Raising a 2-RDM bound without knowing the answer: 6 electrons in 6 orbitals of the molecule C=COOS with its H6–C1–C2–O3 dihedral at 0°

The molecule C₂H₄O₂S (SMILES C=COOS, with its heavy atoms numbered from the left), with its H6–C1–C2–O3 dihedral at 0°. Bond lengths in Å: C1–C2 1.32; C2–O3 1.35; C1–H6 1.08. We keep 6 electrons in 6 localized RHF/6-31G* orbitals, and freeze the other 42. Filled in the mean field: 1 = σ(C2–O3), 2 = σ(C1–H6), 3 = π(C1–C2). Empty: 4 = σ*(C2–O3), 5 = π*(C1–C2), 6 = σ*(C1–H6).

H = Σ h_pq E_pq + ½ Σ (pq|rs)(E_pq E_rs − δ_qr E_ps), where E_pq = a_p†a_q + b_p†b_q, and a and b annihilate up and down electrons. Our bounds are for this finite model, defined by these rounded integrals, with h_pq = h_qp, (pq|rs) = (qp|rs) = (rs|pq) and all others zero. Repulsion integrals under 4 were replaced by their mean field. All energies are in millihartree.
h11 = −3162, h22 = −2608, h33 = −2295, h44 = −1926, h55 = −2068, h66 = −1678, h12 = −20, h13 = 1, h14 = −56, h16 = 6, h23 = 1, h24 = 7, h26 = −192, h35 = 2, h46 = −45
(11|11) = 880, (11|22) = 241, (11|33) = 349, (11|44) = 722, (11|55) = 405, (11|66) = 237, (22|22) = 699, (22|33) = 381, (22|44) = 258, (22|55) = 383, (22|66) = 648, (33|33) = 464, (33|44) = 387, (33|55) = 464, (33|66) = 379, (44|44) = 682, (44|55) = 443, (44|66) = 257, (55|55) = 495, (55|66) = 381, (66|66) = 653
(13|13) = 8, (14|14) = 174, (15|15) = 12, (23|23) = 19, (24|24) = 4, (25|25) = 22, (26|26) = 157, (34|34) = 14, (35|35) = 132, (36|36) = 13, (45|45) = 26, (56|56) = 16
(11|14) = −110, (11|16) = −18, (11|24) = 15, (11|26) = 23, (11|35) = −105, (11|46) = −5, (22|12) = −7, (22|14) = 26, (22|16) = 6, (22|24) = −32, (22|26) = 5, (22|35) = 107, (22|46) = −11, (33|14) = 62, (33|26) = 77, (33|35) = 4, (33|46) = −8, (44|14) = −25, (44|16) = −14, (44|24) = 16, (44|26) = 34, (44|35) = −114, (44|46) = −7, (55|14) = 62, (55|26) = 81, (55|35) = −18, (55|46) = −10, (66|12) = −6, (66|14) = 27, (66|16) = 7, (66|24) = −28, (66|26) = −11, (66|35) = 104, (66|46) = −10
(12|14) = 5, (13|15) = −9, (13|34) = 10, (13|45) = −13, (14|26) = 10, (14|35) = −28, (14|46) = −5, (15|34) = −11, (15|45) = 14, (16|35) = 5, (23|25) = 20, (23|36) = 13, (23|56) = 15, (24|35) = −14, (25|36) = 14, (25|56) = 17, (26|35) = 35, (26|46) = −11, (34|45) = −18, (36|56) = 14

We want a good lower bound on the energy E of the lowest singlet, and will compare with a trial state only at the end. The variational 2-RDM (two-electron reduced density matrix) lower bound, or bootstrap, is a semidefinite program. Its unknowns are the one- and two-body moments (expectation values), and it minimizes ⟨H⟩ under conditions that the true state meets. The moments that it finds, the minimizer, need not be those of any state. They can be taken real, and averaged over spin rotations. We start with the sum rules ⟨N⟩ = 6, ⟨E_pq N⟩ = 6⟨E_pq⟩ and ⟨S²⟩ = 0, and with ⟨O†O⟩ ≥ 0 for every O that removes two electrons (the P condition), adds two (Q) or moves one (G). At each step we try further conditions, going on to larger ones, up to a limit, if none gains much. We shortlist them by their results, and from that list keep the cheapest that gains at least three quarters as much as the best.

For orbital 1, say, α1 = a1†a1, β1 = b1†b1, α1′ = 1 − α1, n1 = E11, m1 = 2 − n1, S1 is its spin, and z1, s1 and d1 project on zero, single and double occupation. Numbers are computed in floating point unless they are called proved. Proved bounds are rounded outwards. Unproved energies and gains can be off by 1 in their last digit, as we round them so that they add up. Working uses the printed numbers, an expectation value given without working uses the unrounded moments, and a 0 may be a small number rounded.

Step 1. P, Q and G give −10314.504. We show a few of the moments, rounded, in units of 10⁻⁵.
moment | meaning | minimizer
m3 | holes in π(C1–C2) | 6775
n5 | electrons in π*(C1–C2) | 6761
m2 | holes in σ(C1–H6) | 1841
m3n5 | holes in π(C1–C2) times electrons in π*(C1–C2) | 13276
m2n6 | holes in σ(C1–H6) times electrons in σ*(C1–H6) | 3615
m1n4 | holes in σ(C2–O3) times electrons in σ*(C2–O3) | 2312
S3·S5 | spin correlation of π(C1–C2) and π*(C1–C2) | −168
S1·S3 | spin correlation of σ(C2–O3) and π(C1–C2) | −85
S2·S3 | spin correlation of σ(C1–H6) and π(C1–C2) | −79
E53² | a pair from π(C1–C2) to π*(C1–C2) | −34994
E62² | a pair from σ(C1–H6) to σ*(C1–H6) | −18135
E41² | a pair from σ(C2–O3) to σ*(C2–O3) | −14629

Erdahl's T1 condition is ⟨O†O + OO†⟩ ≥ 0 for any sum O of products of three annihilators. The three-body terms cancel. T2 is like T1, but for products of a creator followed by two annihilators. The negative eigenvalues of the whole T1 matrix, over spin orbitals, add up to −7659 in those units, with most weight on products of the orbitals 236 (18%), 145 (17%), 256 (7%) and 356 (7%). Those of T2 add up to −37900, led by 5†26 (5%), 3†14 (4%), 5†35 (4%) and 2†23 (3%).

To find the numbered tests, we scan thousands of simple inequalities at the minimizer, and pick a few that it breaks, favouring short ones with a large estimated gain.

(1) The spin of σ(C2–O3) can't pair fully with π(C1–C2) and σ*(C2–O3) at once. They have spin j ≤ 1, and its product with a spin ½ is at least −(j + 1)/2. So S1·(S3 + S4) ≥ −s1.
⟨s1 + S1·S3 + S1·S4⟩ = 52 + (−85) + (−18) = −51, which is impossible.

(2) X = β3′ + α4 − α1′ takes integer values, so X(X − 1) ≥ 0.
⟨½X(X − 1)⟩ = ⟨α1′ − α1′β3′ − α1′α4 + β3′α4⟩ = 585 − 285 − 584 + 188 = −96, which is impossible.

T2′ extends T2 by letting each of its two squares add its own single annihilators, on any of the same orbitals, to O. Three sets in braces give the orbitals for each of O's three factors. Doublet or quartet limits O to that spin. We can ask that a few orbitals have a positive reduced density matrix, with only the electron numbers and spins that the other orbitals can complete. Its higher moments are new unknowns, shared with any other condition on those orbitals.
A condition's cost is its number of Lagrange multipliers: one for an equation or inequality, and r(r + 1)/2 for each spin block with r rows, which makes 2034 for P, Q and G. Its least eigenvalue is that of its matrix at the current minimizer, in the moments' units, with a row for each distinct product of operators. Its gain is the rise in the bound when we add it and solve again. A density matrix has a row for each allowed state. Higher moments are chosen to make the least eigenvalue as large as possible, even where kept conditions share them.
To search for good orbitals for a type of condition, we estimate the gains of many choices, solve with up to three of the most promising, and list the best. Other candidates may just take the orbitals of a numbered test. In all we solve with 13 conditions, and list 6.
condition | cost | least eigenvalue | gain
(2) alone | 1 | – | 0.075
quartet T2 on {2,5,6}†{2,6}{3,6} | 45 | −115 | 0.590
T2 on {5,6}†{6}{2,3} | 46 | −129 | 0.414
density matrix of {1,3,4} | 105 | −9.8 | 0.535
T2′ on {5,6}†{6}{2,3} | 146 | −130 | 0.555
T1 on {2,3}{2,3,5}{2,5,6} | 146 | −243 | 1.335
We keep T1 on {2,3}{2,3,5}{2,5,6}, and the bound rises to −10313.169.

Step 2. The unit is now 10⁻⁴. From here on we mostly pick moments that have changed a lot, or that a test below depends on.
moment | meaning | last minimizer | minimizer
d5 | π*(C1–C2) doubly occupied | 328 | 319
z1 | σ(C2–O3) empty | 56 | 57
m3n6 | holes in π(C1–C2) times electrons in σ*(C1–H6) | 122 | 49
n5n6 | electrons in π*(C1–C2) times electrons in σ*(C1–H6) | 121 | 48
E63² | a pair from π(C1–C2) to σ*(C1–H6) | 91 | −87

The negative eigenvalues of T1 add up to −564, led by 134 (14%), 145 (12%), 256 (11%) and 236 (9%). Those of T2 add up to −2560, led by 5†14 (4%), 4†45 (4%), 4†34 (4%) and 3†14 (4%).

(3) The spin of σ(C1–H6) can couple to σ(C2–O3) only while that holds one electron, and S1·S2 is −¾ in a singlet and ¼ in a triplet. So S1·S2 ≤ ¼ s1.
⟨¼ s1 − S1·S2⟩ = ¼(3) − 3 = −2.25, which is impossible.

(4) This tests the amplitude for moving two electrons from π(C1–C2) and σ*(C2–O3) to σ(C2–O3) and π*(C1–C2) with the T1 operators u = a1a4b5, v = a3a5b5 and w = a3a4b4, writing (u,v) for ⟨u†v + vu†⟩.
(u,u) = ⟨α1α4β5 + α1′α4′β5′⟩ = ⟨α1′ − α1′α4 − α1′β5 + α4β5⟩ = 58 − 58 − 16 + 17 = 1
(v,v) = ⟨α3α5β5 + α3′α5′β5′⟩ = ⟨α3′ − α3′α5 − α3′β5 + α5β5⟩ = 337 − 331 − 322 + 319 = 3
(w,w) = ⟨α3α4β4 + α3′α4′β4′⟩ = ⟨α3′ − α3′α4 − α3′β4 + α4β4⟩ = 337 − 19 − 21 + 58 = 355
(u,v) = ⟨a3†a5†a4a1⟩ = 1
(u,w) = ⟨a1†b5†b4a3⟩ = 45
(v,w) = ⟨a5†b5†b4a4⟩ = 33
For O = 7u + 3v − w, (O,O) = 49(1) + 9(3) + 355 + 42(1) − 14(45) − 6(33) = −355, which is impossible.

Braces limit O to some orbitals.
We solve with 15 conditions, and list 9.
condition | cost | least eigenvalue | gain
(4) with any coefficients | 6 | −6.2 | 0.276
(3) for every choice of orbitals | 30 | – | 0.007
T1 on {1,3}{4,5}{4,5} | 39 | −9.5 | 0.301
quartet T2 on {2,5,6}†{2,6}{3,6} | 45 | −0.47 | 0.003
T2′ on {1,2,3}†{1}{4,5} | 274 | −12 | 0.445
quartet T2 on {1,3,4,5} | 300 | −11 | 0.717
density matrices of {1,2,4}, {1,4,5} and {2,4,6} | 315 | −1.3 | 0.928
T1 on {1,5}{1,2,3}{1,3,4} | 345 | −15 | 1.014
T2 on {1,2,4}†{1,4}{3,5} | 378 | −20 | 0.898
The last addition has cut the gain of quartet T2 on {2,5,6}†{2,6}{3,6} from 0.590 to 0.003. We keep the density matrices of {1,2,4}, {1,4,5} and {2,4,6}, and the bound rises to −10312.241.

Step 3.
moment | meaning | last minimizer | minimizer
m1n6 | holes in σ(C2–O3) times electrons in σ*(C1–H6) | 82 | 22
n4n5 | electrons in σ*(C2–O3) times electrons in π*(C1–C2) | 65 | 50
n4n6 | electrons in σ*(C2–O3) times electrons in σ*(C1–H6) | 84 | 26
E53² | a pair from π(C1–C2) to π*(C1–C2) | −3471 | −3498
E13E54 | electrons from π(C1–C2) to σ(C2–O3) and from σ*(C2–O3) to π*(C1–C2) | 180 | 190

The negative eigenvalues of T1 add up to −263, led by 134 (16%), 145 (15%), 256 (9%) and 236 (9%). Those of T2 add up to −1213, led by 5†35 (5%), 4†45 (4%), 3†35 (4%) and 5†14 (4%).

(5) This tests the amplitude for moving two electrons from π(C1–C2) and σ*(C2–O3) to σ(C2–O3) and π*(C1–C2) with the T1 operators u = a1a4b5, v = a1b4a5 and w = a3a4b4.
(u,u) = ⟨α1α4β5 + α1′α4′β5′⟩ = ⟨α1′ − α1′α4 − α1′β5 + α4β5⟩ = 58 − 57 − 12 + 14 = 3
(v,v) = ⟨α1β4α5 + α1′β4′α5′⟩ = ⟨α1′ − α1′β4 − α1′α5 + β4α5⟩ = 58 − 56 − 11 + 14 = 5
(w,w) = ⟨α3α4β4 + α3′α4′β4′⟩ = ⟨α3′ − α3′α4 − α3′β4 + α4β4⟩ = 337 − 13 − 15 + 57 = 366
(u,v) = ⟨−a4†b5†b4a5⟩ = −2
(u,w) = ⟨a1†b5†b4a3⟩ = 48
(v,w) = ⟨−a1†a5†a4a3⟩ = −47
For O = 5u − 4v − w, (O,O) = 25(3) + 16(5) + 366 − 40(−2) − 10(48) + 8(−47) = −255, which is impossible.

We solve with 12 conditions, and list 8.
condition | cost | least eigenvalue | gain
(5) with any coefficients | 6 | −6.7 | 0.235
T1 on {1,4}{1,4}{3,4,5,6} | 111 | −11 | 0.455
T1 on {1,3,4,5} | 220 | −12 | 0.470
density matrices of {1,2,6}, {1,4,6} and {3,4,6} | 315 | −0.50 | 0.172
T1 on {1,5}{1,2,3}{1,3,4} | 345 | −11 | 0.446
T2 on {1,4}†{3,5}{1,4,6} | 378 | −16 | 0.548
quartet T2 on {1,2,4,5,6}†{1,4,5}{3,4,5} | 465 | −7.3 | 0.561
T2′ on {1,4}†{3,5}{1,4,6} | 673 | −17 | 0.550
We keep T1 on {1,4}{1,4}{3,4,5,6}, and the bound rises to −10311.786.

Step 4. The unit is now 10⁻⁵.
moment | meaning | last minimizer | minimizer
m1 | holes in σ(C2–O3) | 1151 | 1107
m1m3 | holes in σ(C2–O3) times holes in π(C1–C2) | 463 | 277
m3n4 | holes in π(C1–C2) times electrons in σ*(C2–O3) | 562 | 364
n4n5 | electrons in σ*(C2–O3) times electrons in π*(C1–C2) | 496 | 326
E52E43 | electrons from σ(C1–H6) to π*(C1–C2) and from π(C1–C2) to σ*(C2–O3) | −3019 | −2656

The negative eigenvalues of T1 add up to −2029, led by 236 (14%), 256 (13%), 145 (12%) and 134 (11%). Those of T2 add up to −8257, led by 5†26 (5%), 3†26 (4%), 5†35 (4%) and 6†56 (4%).

(6) This tests the amplitude for moving two electrons from σ(C2–O3) and σ*(C2–O3) to π(C1–C2) and π*(C1–C2) with the T1 operators u = b1a4a5, v = b2a5a6, w = a3a5b5 and x = a2b5a6.
(u,u) = ⟨β1α4α5 + β1′α4′α5′⟩ = ⟨β1′ − β1′α4 − β1′α5 + α4α5⟩ = 553 − 519 − 78 + 61 = 17
(v,v) = ⟨β2α5α6 + β2′α5′α6′⟩ = ⟨β2′ − β2′α5 − β2′α6 + α5α6⟩ = 858 − 109 − 783 + 44 = 10
(w,w) = ⟨α3α5β5 + α3′α5′β5′⟩ = ⟨α3′ − α3′α5 − α3′β5 + α5β5⟩ = 3309 − 3237 − 3182 + 3139 = 29
(x,x) = ⟨α2β5α6 + α2′β5′α6′⟩ = ⟨α2′ − α2′β5 − α2′α6 + β5α6⟩ = 858 − 109 − 807 + 128 = 70
(u,v) = ⟨−a6†b2†b1a4⟩ = 27
(u,w) = ⟨a3†b5†b1a4⟩ = 30
(u,x) = 0
(v,w) = ⟨−a6†b2†b5a3⟩ = 9
(v,x) = ⟨−a2†b5†b2a5⟩ = 21
(w,x) = ⟨−a2†a6†a5a3⟩ = 40
For O = 4u − 3v − 3w + 2x, (O,O) = 16(17) + 9(10) + 9(29) + 4(70) − 24(27) − 24(30) + 16(0) + 18(9) − 12(21) − 12(40) = −1035, which is impossible.

(7) W = 2 S1·S3 + S1·S4 vanishes unless σ(C2–O3) has an unpaired electron. If only orbital 3 has one too, W ≥ −3/2, and if only 4 has, W ≥ −¾. If both have, W is ¾ in the quartet and −¾ ± ½√3 in the doublets. So, rounding down, W ≥ −(13/8) s1.
⟨(13/8) s1 + 2 S1·S3 + S1·S4⟩ = (13/8)(91) + 2(−67) + (−29) ≈ −15.1, which is impossible.

We solve with 23 conditions, and list 12.
condition | cost | least eigenvalue | gain
(7) alone | 1 | – | 0.006
(6) alone | 1 | – | 0.018
(6) with any coefficients | 10 | −27 | 0.021
density matrix of {1,3,4} | 105 | −0.55 | 0.016
density matrices of {2,3,6} and {4,5,6} | 210 | −2.1 | 0.143
T1 on {1,5}{2,5}{3,4,6} | 276 | −62 | 0.127
quartet T2 on {2,3,5,6} | 300 | −24 | 0.175
T2′ on {2,6}†{3,5}{2,4,6} | 673 | −66 | 0.235
density matrix of {1,2,4,6} | 860 | −1.9 | 0.427
T1 on {2,3,4,5,6} | 875 | −56 | 0.461
T2 on {2,6}†{3,5,6}{2,3,4,5} | 991 | −61 | 0.228
T2′ on {2,4,6}†{2,3,5,6}{2,3,5,6} | 1882 | −65 | 0.285
We keep the density matrix of {1,2,4,6}, and the bound rises to −10311.359.

Step 5. The unit is now 10⁻⁴.
moment | meaning | last minimizer | minimizer
m3 | holes in π(C1–C2) | 662 | 654
m2n4 | holes in σ(C1–H6) times electrons in σ*(C2–O3) | 23 | 10
n4n5 | electrons in σ*(C2–O3) times electrons in π*(C1–C2) | 33 | 27
n4n6 | electrons in σ*(C2–O3) times electrons in σ*(C1–H6) | 17 | 6
E53 | an electron from π(C1–C2) to π*(C1–C2) | −90 | −88

The negative eigenvalues of T1 add up to −99, led by 236 (11%), 145 (10%), 235 (8%) and 256 (8%). Those of T2 add up to −413, led by 5†35 (6%), 5†26 (6%), 3†35 (5%) and 3†26 (5%).

(8) This tests the amplitude for moving two electrons from σ(C2–O3) and σ*(C2–O3) to π(C1–C2) and π*(C1–C2) with the T1 operators u = a3a5b5, v = b1a4a5, w = a2b5a6 and x = a3a4b4.
(u,u) = ⟨α3α5β5 + α3′α5′β5′⟩ = ⟨α3′ − α3′α5 − α3′β5 + α5β5⟩ = 327 − 322 − 317 + 313 = 1
(v,v) = ⟨β1α4α5 + β1′α4′α5′⟩ = ⟨β1′ − β1′α4 − β1′α5 + α4α5⟩ = 55 − 51 − 7 + 5 = 2
(w,w) = ⟨α2β5α6 + α2′β5′α6′⟩ = ⟨α2′ − α2′β5 − α2′α6 + β5α6⟩ = 85 − 10 − 80 + 12 = 7
(x,x) = ⟨α3α4β4 + α3′α4′β4′⟩ = ⟨α3′ − α3′α4 − α3′β4 + α4β4⟩ = 327 − 7 − 8 + 51 = 363
(u,v) = ⟨a3†b5†b1a4⟩ = 3
(u,w) = ⟨−a2†a6†a5a3⟩ = 3
(u,x) = ⟨a5†b5†b4a4⟩ = 21
(v,w) = 0
(v,x) = ⟨−a5†b1†b4a3⟩ = 7
(w,x) = 0
For O = 18u − 13v − 7w − x, (O,O) = 324(1) + 169(2) + 49(7) + 363 − 468(3) − 252(3) − 36(21) + 182(0) + 26(7) + 14(0) = −1366, which is impossible.

We solve with 5 conditions, and list 4.
condition | cost | least eigenvalue | gain
(8) with any coefficients | 10 | −2.3 | 0.050
T2 on {2,3,5}†{2,3,5,6}{2,3,5,6} | 1347 | −4.0 | 0.172
T2′ on {2,3,5}†{2,3,5,6}{2,3,5,6} | 1767 | −4.1 | 0.180
all of T1 | 2695 | −4.9 | 0.342
We keep all of T1, and the bound rises to −10311.017.

We stop here, as the conditions' gains have become small next to their total so far.

How much is still missing? The bound has risen by 3.487, while the sum of T2's negative eigenvalues, in units of 10⁻⁴, has gone from −3790 to −36. But that sum can't see what T2 itself misses, so a small one doesn't mean a small gap. To know, we need an upper bound.
A configuration lists the number of electrons in each orbital. The upper bound comes from a trial state, here the lowest singlet eigenvector, at −10310.824. Its main configurations, with their weights rounded down, are 222000 95.4%, 220020 3.0%, 202002 0.70%, 022200 0.47%, 211011 0.16%, 121110 0.07%. So the gap was 3.680 and is now 0.193, with 95% of it closed.

These five additions cost 4127. Leaving out each addition in turn would lose 0.000, 0.006, 0.000, 0.083 and 0.342. So T1 on {2,3}{2,3,5}{2,5,6}, for one, could now be dropped. For comparison, P, Q and G would leave 0.294 with all of T1 at a cost of 2695, or 0.025 with all of T2′ at a cost of 30201.

For the conditions that we kept, the Lagrange multipliers write H as a constant plus terms with nonnegative expectation values (a sum-of-squares certificate, too long to print). Rounding them and the trial state, checking in exact arithmetic and rounding the result outwards proves −10311.018 ≤ E ≤ −10310.823.
Evaluating the certificate in the trial state shows where the remaining gap is, rounded so as to add up: 0.015 in P, 0.002 in Q, 0.123 in G, 0.003 in the density matrices of {1,2,4}, {1,4,5} and {2,4,6}, 0.017 in the density matrix of {1,2,4,6} and 0.033 in all of T1. The other conditions have under 0.001 each.